Onsager's bound for 64 ions in an anisotropic harmonic trap

64 classical point ions move in three dimensions: 50 of kind A (charge q = 1), 8 of kind B (charge q = 3) and 6 of kind C (charge q = 6). A pair at distance r has the energy qq′/r, and the trap gives each particle q(x² + 4y² + 9z²)/2. Enclose the lowest energy E₀.

Bounds are rounded outwards (lower ones down, upper ones up), and the balanced spring constants down. Gaps come from the printed bounds.

Onsager's idea is to smear each charge over a ball of radius a. By Newton's theorem that can only lower the repulsions, and it adds the self-energy 3q²/(5a). The result is a charged fluid, whose energy is convex in its density, so it can't lie below the fluid's equilibrium.

The fluid. A uniform ellipsoid with charge Q = 110 cancels the trap if its semi-axes have the product 3Q/14 = 165/7 and its depolarizing factors are 1/14, 2/7 and 9/14. The semi-axes X, Y, Z = 7.26421, 2.64513, 1.22674 balance spring constants of 0.99999, 3.99999, 8.99994, just below the true ones, which keeps the bound valid. Its energy is 0.9Q² R_F(X², Y², Z²) = 10890 × 0.285756 ≈ 3111.88, with Carlson's elliptic integral.

Smearing also raises a particle's trap energy by (7/5)qa². The two costs are least at a³ = (3/14)q, when the ball has the fluid's density, and then total 0.9q²/a. The table uses the unrounded a.
kind | a | cost each | cost in all
A | 0.5984 | 1.50399 | 75.20
B | 0.8631 | 9.38527 | 75.08
C | 1.0874 | 29.79638 | 178.78
Subtracting 329.06 gives E₀ ≥ 2782.82.

The best of 300 numerical descents gives 2782.82 ≤ E₀ ≤ 2786.78. Smearing adds 15.67 to each of its second moments Σqx², which the table compares with the fluid's.
axis | fluid's edge | farthest particle | fluid's moment | crystal's | smeared crystal's
x | 7.26 | 6.71 | 1161 | 1144 | 1160
y | 2.65 | 2.20 | 153.9 | 137.7 | 153.4
z | 1.23 | 0.86 | 33.11 | 18.07 | 33.74

Overlapping balls account for 13.4% of the gap (uncertified, from unrounded values): 96 AA pairs within 1.20, the closest at 0.91 (4.4%); 34 AB pairs within 1.46, the closest at 1.16 (1.9%); 52 AC pairs within 1.69, the closest at 1.39 (3.8%); 4 BB pairs within 1.73, the closest at 1.38 (1.3%); 6 BC pairs within 1.95, the closest at 1.65 (1.1%) and 3 CC pairs within 2.17, the closest at 1.85 (0.9%). The rest is the smeared crystal's energy above the fluid's. Relative to the correlation energy, 325.1, by which the crystal undercuts the 3111.88 of the fluid, the gap is 1.2%. Other shapes, each at its best size, do no better:
smearing | lower bound | gap
hollow spheres | 2766.3 | 6.3%
Gaussian clouds | 2771.6 | 4.7%
balls of one radius, 0.87 | 2762.2 | 7.6%

By the virial theorem the trap holds a third of E₀, so in any ground state its energy is between 927.60 and 928.93.